Rydberg blockade on a king's graph with vacancies (20 atoms), at detuning Δ = 2

20 atoms sit on a square grid of spacing 1 (dots are empty):
  1  2  3  4  5  .
  .  6  .  .  7  8
  9 10  .  . 11 12
 13  .  . 14 15 16
  . 17 18 19  . 20
A radius of 1.6 blockades 36 pairs. No such pair may be doubly excited. In units of half the Rabi frequency, H = −Σ σˣᵢ − Δk on the allowed configurations, where k counts excited atoms and Δ = 2. Bound the lowest energy E₀.

Bounds, including those on Hψ/ψ, ⟨k⟩ and the cliques' levels, are rounded outwards (lower ones down, upper ones up). Widths come from the printed bounds.

Keeping the blockade only inside the cliques {1,2,6}, {3}, {4,5}, {7,8,11,12}, {9,10,13}, {14,18,19}, {15,16,20}, {17} enlarges the space, which can only lower the energy. Each clique is then a superatom whose drive grows as √size, with lowest level −(2 + √(4 + 4×4))/2 > −3.237, −(2 + √(4 + 4×3))/2 = −3, −(2 + √(4 + 4×2))/2 > −2.733 and −(2 + √(4 + 4×1))/2 > −2.415, so E₀ ≥ −3.237 − 4×3 − 2.733 − 2×2.415 = −22.8.

Off-diagonal elements are ≤ 0, so E₀ ≥ min Hψ/ψ for any ψ > 0 (Barta). The N(k) configurations with k excitations leave at most F(k) atoms free to be excited. Take ψ = 1.15ᵏ. Then Hψ/ψ (last column) is lowest for an excited set that leaves the most free:
k | N | such a set | its free atoms | F | −k/1.15 − 2k − 1.15F ≥
0 | 1 | {} | {1…20} | 20 | −23
1 | 20 | {1} | {3,4,5,7…20} | 17 | −22.42
2 | 154 | {1,3} | {5,7…20} | 15 | −22.99
3 | 582 | {1,3,5} | {9…20} | 12 | −22.41
4 | 1144 | {1,3,9,17} | {5,7,8,11,12,14,15,16,19,20} | 10 | −22.98
5 | 1146 | {1,3,5,9,17} | {11,12,14,15,16,19,20} | 7 | −22.4
6 | 539 | {1,3,9,17,19,20} | {5,7,8,11,12} | 5 | −22.97
7 | 104 | {1,3,5,9,12,17,20} | {14,19} | 2 | −22.39
8 | 6 | {1,3,5,9,11,17,19,20} | {} | 0 | −22.96
So this ψ gives E₀ ≥ −23.00. From above, ψ = 2ᵏ weights the rows by N×4ᵏ, mostly k = 4 (5.0%), k = 5 (20.2%), k = 6 (38.0%), k = 7 (29.3%) and k = 8 (6.8%). The unrounded weights give ⟨k⟩ ≥ 6.104, so E₀ ≤ −(2 + 2/2)⟨k⟩ ≤ −18.31.

Now let ψ be any function of k. Barta gives E₀ ≥ −22.68 if every ratio r(k) = ψ(k+1)/ψ(k) has F(k)r(k) ≤ 22.68 − 2k − k/r(k−1). Rounding each down:
  r(0) = 22.68/20 → 1.134
  r(1) = (22.68 − 2 − 1/1.134)/17 → 1.164
  r(2) = (22.68 − 4 − 2/1.164)/15 → 1.13
  r(3) = (22.68 − 6 − 3/1.13)/12 → 1.168
  r(4) = (22.68 − 8 − 4/1.168)/10 → 1.125
  r(5) = (22.68 − 10 − 5/1.125)/7 → 1.176
  r(6) = (22.68 − 12 − 6/1.176)/5 → 1.115
  r(7) = (22.68 − 14 − 7/1.115)/2 → 1.2
and finally 22.68 − 16 − 8/1.2 ≈ 0.013 ≥ 0. This is a tridiagonal eigenproblem with squared off-diagonals (k+1)F(k) = 20, 34, 45, 48, 50, 42, 35, 16. Rayleigh's upper bound replaces F(k) by its mean (k+1)N(k+1)/N(k), giving 20, 2²×154/20 ≈ 30.8, 3²×582/154 ≈ 34.0, 4²×1144/582 ≈ 31.5, 5²×1146/1144 ≈ 25.0, 6²×539/1146 ≈ 16.9, 7²×104/539 ≈ 9.45, 8²×6/104 ≈ 3.69.

Barta's and Rayleigh's bounds, each optimized separately, with parameters counted after symmetry and widths relative to the 4.1815 that driving provably gains below −16:
  ψ(k), from the two tridiagonal eigenvalues (8 parameters): [−22.6759, −18.4926], 100%
  a factor per excited atom (19 parameters, 0.1 s): [−21.4359, −20.1570], 31%
  × a function of k (26 parameters, 0.1 s): [−20.9447, −20.1586], 19%
  × a factor per free atom (43 parameters, 2 s): [−20.2843, −20.1794], 2.5%
  × pair factors at distance 2 in the blockade graph (64 parameters, 5 s): [−20.2266, −20.1812], 1.1%
  eigenvector (all 3696 configurations): [−20.1816, −20.1815]

Elsewhere ψ(k) gives [−4.35, −4.07] at Δ = −4, [−12.49, −10.02] at Δ = 0 and [−160.81, −160.18] at Δ = 20. For large Δ the ends approach −8Δ − 16/Δ and −8Δ − 3.69/Δ.